Sturmian bounds for LiH₆⁸⁺ as a capped trigonal prism

Nuclei 1–3 (charge 1) are at height z = 0.48, 0.48 from the z axis, at azimuths 0°, 120° and 240°; nuclei 4–6 (charge 1) are at height z = −0.48, 0.48 from the z axis, at azimuths 0°, 120° and 240°; nucleus 7 (charge 3) is at (0,0,1.44). They are held fixed. An electron in ℝ³, at distances r₁, …, r₇ from them, has H = −½Δ − 1/r₁ − … − 1/r₆ − 3/r₇ in atomic units. We enclose its ground energy E.

Bounds are rounded outwards (lower ones down, upper ones up), and the ratios Mv/v up for E's lower bound and down for its upper one. Gaps and percentages of −E come from the printed bounds.

The point group C₃v makes the sites within {1–3} and {4–6} equivalent. The table gives the distances Rᵢⱼ, the potential of the other charges Zⱼ, and ⟨H⟩ (rounded up) in each nucleus's own 1s orbital. Distances, overlaps and matrices are shown rounded, but used unrounded.
site | to 1 | to 2 | to 3 | to 4 | to 5 | to 6 | to 7 | Σ Zⱼ/Rᵢⱼ | 1s energy
1 | 0 | 0.831 | 0.831 | 0.96 | 1.27 | 1.27 | 1.07 | 7.82 | −6.22
4 | 0.96 | 1.27 | 1.27 | 0 | 0.831 | 0.831 | 1.98 | 6.54 | −5.53
7 | 1.07 | 1.07 | 1.07 | 1.98 | 1.98 | 1.98 | 0 | 4.31 | −8.79
Site 7 gives E ≤ −8.79, and merging all 9 units of charge gives E ≥ −40.5.

In the inner product of −½Δ + k²/2, k/rᵢ = Σₙ Pᵢₙ/n, where Pᵢₙ projects on the n² Sturmians of shell n about site i (hydrogen orbitals, all with exponent k). So H ≥ −k²/2 exactly when K = Σ ZᵢPᵢₙ/n is at most k (Birman–Schwinger). Past shell N, replacing 1/n by 1/(N+1) raises K and gives a lower bound on E, while replacing it by 0 gives an upper bound. As Σₙ Pᵢₙ = 1, either leaves a finite matrix.

For N = 1, K ≤ 4.5 + ½Σ ZᵢPᵢ₁, and that sum's nonzero eigenvalues are those of Mᵢⱼ = S(Rᵢⱼ)Zⱼ, with the overlap S(R) = (1+kR)e^(−kR). For a positive v, the top one lies between the least and greatest (Mv)ᵢ/vᵢ (Collatz–Wielandt). At k = 6.1, S(0.831) = 0.038, S(0.96) = 0.020, S(1.07) = 0.011, S(1.27) = 0.0038 and the rest are under 0.0005. Here are M, with its columns summed over equivalent sites, and a v:
M | 1–3 | 4–6 | 7 | v | Mv/v
1 | 1.076 | 0.027 | 0.032 | 1 | 1.136
4 | 0.027 | 1.076 | <0.001 | 1 | 1.104
7 | 0.032 | <0.001 | 3 | 1 | 3.033
So K ≤ 4.5 + 3.033/2 ≤ 6.1, and E ≥ −18.605.
For the upper bound, K ≥ Σ ZᵢPᵢ₁. At k = 3.1, S(0.831) = 0.272, S(0.96) = 0.203, S(1.07) = 0.155, S(1.27) = 0.096 and S(1.98) = 0.015. Here are M, with its columns summed over equivalent sites, and a v:
M | 1–3 | 4–6 | 7 | v | Mv/v
1 | 1.544 | 0.395 | 0.466 | 1 | 3.407
4 | 0.395 | 1.544 | 0.046 | 0 | –
7 | 0.466 | 0.046 | 3 | 4 | 3.116
So K reaches 3.116 ≥ 3.1, and E ≤ −4.805.

More shells, with k tuned, give these bounds in interval arithmetic. Only functions invariant under C₃v are needed, as the ground state is positive.
N | functions | tail 9/(N+1) | lower | upper | gap/(−E) | time
1 | 3 | 9/2 | −18.1 | −4.9 | 144% | 60 ms
2 | 11 | 3 | −12.6 | −6.4 | 67% | 40 ms
3 | 26 | 9/4 | −10.6 | −7.8 | 30% | 40 ms
4 | 51 | 9/5 | −9.82 | −8.54 | 14% | 50 ms
6 | 139 | 9/7 | −9.39 | −8.97 | 4.6% | 90 ms
8 | 294 | 1 | −9.30 | −9.09 | 2.3% | 0.2 s
12 | 878 | 9/13 | −9.237 | −9.167 | 0.76% | 1.5 s
16 | 1953 | 9/17 | −9.223 | −9.189 | 0.37% | 10 s
From N = 8 to 16 the gap falls like N^−2.6. The upper bound passes site 7's −8.79 by N = 6. An uncertified Ritz calculation in 346 Gaussians gives −9.210.

A cut only misprices the weight beyond it. Here, uncertified, are the N = 16 trial state's weights ⟨Pᵢₙ⟩ in percent, the Gaussians' ⟨1/rᵢ⟩ = −∂E/∂Zᵢ, and the same derivative of the N = 2 lower bound.
site | n=1 | 2 | 3 | 4 | 5 | 6 | 7 | n>7 | ⟨1/rᵢ⟩ | at N=2
1 | 10.8 | 27.6 | 31.2 | 14.5 | 5.0 | 3.2 | 1.9 | 5.8 | 1.21 | 1.67
4 | 0.9 | 4.6 | 12.7 | 20.7 | 21.3 | 13.8 | 6.6 | 19.4 | 0.642 | 1.63
7 | 66.5 | 18.9 | 9.5 | 4.0 | 0.8 | 0.1 | <0.1 | 0.2 | 2.42 | 4.89
So ⟨−½Δ⟩ ≈ −9.210 + 3×1.21 + 3×0.642 + 3×2.42 ≈ 3.6. Cutting only some sites from 12 shells to 2 drops the lower bound from −9.237 to −10.99 for {4–6} (19% of −E), −9.923 for {1–3} (7.5%) and −9.301 for {7} (0.70%).

Changing the charge of {7}, at N = 12:
charge | E
0.75 | [−6.4761, −6.4729]
1.5 | [−7.0938, −7.0897]
2.25 | [−7.878, −7.866]
3 | [−9.237, −9.167]
3.75 | [−11.57, −11.36]
4.5 | [−14.65, −14.27]
E is concave in it, with slope −⟨1/r₇⟩. So the chords from 3 to 2.25 and 3.75 prove 1.7 ≤ ⟨1/r₇⟩ ≤ 3.21.